Six quantum particles joined as a network of 6 bonds: bounds from springs

Six distinguishable particles of mass 1, except that number 1 has mass 4, move in the two-dimensional continuum at zero total momentum. They are bonded along 15, 16, 23, 25, 35, 45, and H = Σpᵢ²/2mᵢ + Σ_bonds v(r), with ħ = 1. Bound the ground-state energy E for v = ln r and v = r⁴.

Bounds are rounded outwards (lower ones down, upper ones up), and the constants in their formulas in the safe direction. Percentages come from the printed numbers.

If the kinetic energy is at least Σap², with each p conjugate to its bond, then E is at least the sum of the lowest levels e(a) of ap² + v. The naive split divides each particle's 1/2m equally among its bonds. Any springs kr²/2 on the bonds give a split that wastes nothing: if their ground state has ⟨r²⟩ = D on a bond, then a = kD²/2 and p = Σₗ⟨rₗ·r⟩pₗ/⟨r²⟩ (optimized Hall–Post). In the tables D, a and e are rounded down in turn, and sums count each bond of a row. For k = 1 the normal modes' z = ω² solve (z − 1)(z − 3)(4z³ − 26z² + 34z − 9) = 0, and are 0.357, 1, 1.30, 3, 4.84, so Σω = ΣD ≈ 6.67.
bonds | naive a | D | a
15 | 1/16 + 1/8 = 3/16 | 0.925462 | 0.428239
16 | 1/16 + 1/2 = 9/16 | 1.110030 | 0.616083
23 | 1/4 + 1/4 = 1/2 | 1.154700 | 0.666666
25, 35 | 1/4 + 1/8 = 3/8 | 1.089805 | 0.593837
45 | 1/2 + 1/8 = 5/8 | 1.301129 | 0.846468

For v = ln r, scaling gives e(a) ≥ 0.526508 + (ln a)/2. The best springs obey k ∝ 1/D, solved by iteration (0.04 s) and rounded.
bond | naive e | e at k = 1 | tuned k | D | a | e
15 | −0.3105 | 0.1024 | 1 | 0.9518 | 0.4529 | 0.1304
16 | 0.2388 | 0.2843 | 0.74 | 1.2887 | 0.6144 | 0.2829
23 | 0.1799 | 0.3237 | 0.7 | 1.3608 | 0.6481 | 0.3096
25 (×2) | 0.0360 | 0.2659 | 0.76 | 1.2561 | 0.5995 | 0.2706
45 | 0.2915 | 0.4431 | 0.55 | 1.7229 | 0.8163 | 0.4250
Summing over bonds gives E ≥ 0.4717 (naive), 1.6853 (k = 1) and 1.6891 (tuned k). Parabolas α + 1.1 kr²/2 that touch v lie above it, so envelope theory gives Σα + Σω ≤ −2.3836 + 5.7151 × √1.1, and E ≤ 3.6105. A Gaussian with variances sD has ⟨H⟩ ≤ 1.4288/s + 3 ln s + 1.1041, so E ≤ 1.8788 at s = 0.476. Write it as exp(−ρ²/4s). Any function of this hyperradius ρ sees at most −0.57152∇² + 6 ln ρ − 5.4936 in 10 dimensions, the operator that reproduces those terms, so E ≤ 1.8305. A sum of 50 Gaussians reaches 1.7347 (12 s).
Thus 1.6891 ≤ E ≤ 1.7347. Relative to ⟨T⟩ = 3, the three splits fall short by 42%, 1.6% and 1.5%, and the envelope misses by 63%. Tuning the springs closes 8% of the gap left at k = 1.

For v = r⁴, scaling gives e(a) ≥ 2.34482 a^(2/3). The best springs obey k ∝ D, solved by iteration (0.04 s) and rounded.
bond | naive e | e at k = 1 | tuned k | D | a | e
15 | 0.768 | 1.33219 | 0.79 | 1.029237 | 0.418434 | 1.31177
16 | 1.597 | 1.69773 | 0.9 | 1.170678 | 0.616719 | 1.69889
23 | 1.477 | 1.78943 | 0.92 | 1.212678 | 0.676470 | 1.80693
25 (×2) | 1.219 | 1.65661 | 0.88 | 1.157686 | 0.589704 | 1.64891
45 | 1.714 | 2.09821 | 1 | 1.309694 | 0.857649 | 2.11665
Summing over bonds gives E ≥ 7.994 (naive), 10.23078 (k = 1) and 10.23206 (tuned k). Parabolas α + 3.02 kr²/2 that touch v lie below it, so envelope theory gives Σα + Σω ≥ −2.753 + 6.329 × √3.02, and E ≥ 8.245. A Gaussian with variances sD has ⟨H⟩ ≤ 1.5824/s + 66.370 s², so E ≤ 10.391 at s = 0.228. Functions of its hyperradius see at most −0.63296∇² + 0.55309 ρ⁴ in 10 dimensions, so E ≤ 10.335. A sum of 50 Gaussians reaches 10.262 (1.9 s).
Thus 10.23206 ≤ E ≤ 10.262. Relative to the best upper bound, the three splits fall short by 22%, 0.30% and 0.29%, and the envelope misses by 20%. Tuning the springs closes 4% of the gap left at k = 1.